Bounds on the magnetization curve of the spin-3/2 Heisenberg antiferromagnet on the rectangular lattice, J = (1, 1/2)

Spins 3/2 sit on the infinite rectangular lattice (a square lattice of coupled chains). Its 2D cell has one site (A), and A(1,0) is A shifted by (1,0) cells. Each cell's two bonds form two symmetry classes:
class 1, J₁ = 1: A–A(1,0) (making chains)
class 2, J₂ = 1/2: A–A(0,1) (making chains)
H = Σ J Sᵢ·Sⱼ − h Σ Sᶻᵢ counts each bond once, with ħ = 1. Bound the ground-state energy per site e at every h ≥ 0, and the field h* at which all spins become polarized.

Decimal bounds and ranges are rounded outwards (lower ends down, upper ends up). Gaps come from the rounded bounds.

Let c₁, c₂ be the mean of ⟨S·S⟩ over each class, and m that of ⟨Sᶻ⟩. Then e = c₁ + (1/2)c₂ − hm. A piece with total spin T has Tᶻ ≤ T, so any rising line under its levels, plotted against T, is an operator inequality in Tᶻ. Averaged over the piece's symmetry copies, it holds for these means in any state. S₁, S₂, … are a piece's spins as listed, and a sum of spins shares its letter with its quantum number.

The bond A–A(1,0) has levels −15/4, −11/4, −3/4, 9/4 at T = 0, 1, 2, 3, so c₁ ≥ max[−15/4, 2m − 15/4, 4m − 19/4, 6m − 27/4].
The bond A–A(0,1) likewise gives c₂ ≥ max[−15/4, 2m − 15/4, 4m − 19/4, 6m − 27/4].
(a) On the square {A, A(1,1), A(1,0), A(0,1)} (opposite corners first), K = S₁+S₂, L = S₃+S₄ and T = K+L give K·L = (1/2)T(T+1) − (1/2)L(L+1) − (1/2)K(K+1). Its lowest level for each T is −12, −11, −9, −6, −2, 3, 9 at T = 0, 1, 2, 3, 4, 5, 6, and Tᶻ averages to 4m. So
  2c₁ + 2c₂ ≥ max[−12, 4m − 12, 8m − 13, 12m − 15, 16m − 18, 20m − 22, 24m − 27].
(b) On the three-arm star {A, A(1,0), A(−1,0), A(0,1)}, K = S₂+S₃+S₄ and T = S₁+K give S₁·K = (1/2)T(T+1) − (1/2)K(K+1) − 15/8. Its lowest level for each T is −15/4, −21/4, −27/4, −33/4, −17/4, 3/4, 27/4 at T = 0, 1, 2, 3, 4, 5, 6, and Tᶻ averages to 4m. So
  2c₁ + c₂ ≥ max[−33/4, 16m − 81/4, 20m − 97/4, 24m − 117/4].

Minimizing e under these, with c₁ ≤ 9/4, c₂ ≤ 9/4 and |m| ≤ 3/2, gives a broken line:
h | optimal c₁, c₂ | optimal m | e ≥
0 to 3 | −37/12, −25/12 | 1/3 | −33/8 − (1/3)h
3 to 5 | −11/4, −7/4 | 1/2 | −29/8 − (1/2)h
5 to 6 | −7/4, −5/4 | 3/4 | −19/8 − (3/4)h
6 to 8 | −3/4, −1/4 | 1 | −7/8 − h
8 to 9 | 3/4, 3/4 | 5/4 | 9/8 − (5/4)h
above 9 | 9/4, 9/4 | 3/2 | 27/8 − (3/2)h
As e is concave in h, and its slope is at least −3/2, only the corners need proof, each by a positive combination of the inequalities. For example:
  h = 0: e = (1/2)(2c₁ + c₂) ≥ −33/8
  h = 6: e = (1/2)(c₁ − 4m) + (1/2)(c₁ + c₂ − 8m) ≥ −19/8 − 9/2 = −55/8
  h = 9: e = (c₁ − 6m) + (1/2)(c₂ − 6m) ≥ −27/4 − 27/8 = −81/8

Trial states give upper bounds. In the cone state the spins have an azimuth advancing by 180° and 180° per cell along the axes, and one polar angle θ. So e ≤ −(27/8) sin²θ + (27/8) cos²θ − (3/2)h cos θ, which is least at cos θ = (1/9)h, up to 1.
State 1 has all spins up: c₁ = 9/4, c₂ = 9/4 and m = 3/2, so e ≤ 27/8 − (3/2)h.

The pieces are added one at a time below. Gaps are relative to 3.375, the size of the trial energy at h = 0. The last column is what the inequalities allow once e is at most the trial energy, before that is rounded.
h | e ≥ from bonds | with (a) | with (b) | e ≤ | gap | m over its saturated value
0 | −5.625 | −4.875 | −4.125 | −3.375 (cone) | 22% | ≤ 0.37
2 | −5.625 | −4.875 | −4.792 | −3.708 (cone) | 32% | ≤ 0.53
4 | −6.125 | −5.625 | −5.625 | −4.708 (cone) | 27% | 0.09 to 0.70
6 | −7.125 | −6.875 | −6.875 | −6.375 (cone) | 15% | 0.27 to 0.84
8 | −9.125 | −8.875 | −8.875 | −8.708 (cone) | 4.9% | 0.61 to 0.95

Above h = 9 the lower bound equals the polarized state's energy, so h* ≤ 9. The cone is lower than that state up to h = 9. So h* = 9 exactly.